Temple and Schur bounds for V₅ as an edge-capped square

All 5 sites are V⁴⁺ (s = 1/2). H = Σ J Sᵢ·Sⱼ over 6 bonds (model values, cm⁻¹):
J = 220 on 1–2
J = 200 on 1–4, 3–4
J = 170 on 2–3
J = 60 on 2–5
J = 40 on 1–5
Bound E(S), the lowest energy of total spin S, and find the ground state's spin.

Bounds are rounded outwards (lower ones down, upper ones up), and the terms of Schur's sum are rounded up. Errors and differences come from the printed numbers.

With S(…) summing spins, H is H₀ = 200 S(1,3)·S(2,4) plus V = 20 S₁·S₂ + 40 S₁·S₅ − 30 S₂·S₃ + 60 S₂·S₅. If S(1,3), S(2,4) and S(1,2,3,4) have spins a, b and c, H₀ has Kambe's levels ε = −100 a(a+1) − 100 b(b+1) + 100 c(c+1). Piece by piece,
  10 S(1,2,5)² ≥ 10×(1/2)×(3/2) = 7.5
  20 S₅·S(1,2) ≥ −20×(1/2)×(1 + 1) = −20
  −30 S₂·S₃ ≥ −30×(1/2)×(1/2) = −7.5
  20 S₂·S₅ ≥ −20×(1/2)×(1/2 + 1) = −15
Pairs in several pieces get their full J: 2×20 = 40 on 1–5; 3×20 = 60 on 2–5. Subtract the squares' s(s+1) terms, 30×0.75 = 22.5. So V ≥ 7.5 − 20 − 7.5 − 15 − 22.5 = −57.5.

By Weyl, a sector's nth level is at least its nth ε − 57.5; ρ is this bound for n = 2. Its first Kambe state has ⟨H⟩ = η ≥ E, where each bond of V adds J × projection factors × the dot product of the groups it joins. V's squared elements w to other states follow from 6j symbols, and only nonzero ones are listed. Temple gives E ≥ η − Σw/(ρ − η) if η < ρ. The Schur complement gives E ≥ L if L < ρ and Σ w/(ε − 57.5 − L) ≤ η − L.

S = 1/2, 5 multiplets: (a, b, c) = (1, 1, 0) at ε = −400, (1, 1, 1) at −200, (0, 0, 0) at 0, (0, 1, 1) at 0, …
  η = −400 + 20×(1/2)×(1/2)×(−2) + 0 − 30×(1/2)×(1/2)×(−2) + 0 = −395, and ρ = −257.5.
  To (1, 1, 1) at −200: w = (40 − 60)²×1/8 = 50
  To (0, 0, 0) at 0: w = (20 + 30)²×3/16 = 468.75
  To (0, 1, 1) at 0: w = 40²×1/16 = 100
  To (1, 0, 1) at 0: w = 60²×1/16 = 225
  Temple: E ≥ −395 − 843.75/137.5 ≥ −401.14.
  Schur: L = −397.69 works, as 50/140.19 + 468.75/340.19 + 100/340.19 + 225/340.19 ≤ 0.35666 + 1.37791 + 0.29396 + 0.6614 = 2.68993 ≤ 2.69.

S = 3/2, 4 multiplets: (a, b, c) = (1, 1, 1) at ε = −200, (0, 1, 1) at 0, (1, 0, 1) at 0, (1, 1, 2) at 200.
  η = −200 + 20×(1/2)×(1/2)×(−1) + 40×(1/4)×(1/2) − 30×(1/2)×(1/2)×(−1) + 60×(1/4)×(1/2) = −185, and ρ = −57.5.
  To (0, 1, 1) at 0: w = (2×20 + 40 + 2×30)²×1/32 = 612.5
  To (1, 0, 1) at 0: w = (2×20 − 2×30 + 60)²×1/32 = 50
  To (1, 1, 2) at 200: w = (40 − 60)²×5/64 = 31.25
  Temple: E ≥ −185 − 693.75/127.5 ≥ −190.45.
  Schur: L = −190.1 works, as 612.5/132.6 + 50/132.6 + 31.25/332.6 ≤ 4.62 + 0.378 + 0.094 = 5.092 ≤ 5.1.

Diagonalization certifies −397.263 ≤ E(1/2) ≤ −397.262. Errors from that upper end, relative to η − E ≈ −395 + 397.262 = 2.262, with Schur and Ritz keeping the lowest Kambe states exactly:
  Weyl: ≥ −457.5 (2663%)
  Temple: ≥ −401.14 (171%)
  1 state: ≥ −397.69 (19%), ≤ −395 (100%)
  2 states: ≥ −397.73 (21%), ≤ −395.28 (88%)
Schur's bound holds at every size, but need not rise with it.
With the true second level, about −225.088, in place of ρ, Temple's formula would give −395 − 843.75/169.912 ≈ −399.97, an error of 120%.

For other spins Weyl gives E(5/2) ≥ 142.5 from (1, 1, 2). So S = 1/2 is lowest, by between −190.1 + 397.262 = 207.162 and −185 + 397.263 = 212.263 cm⁻¹.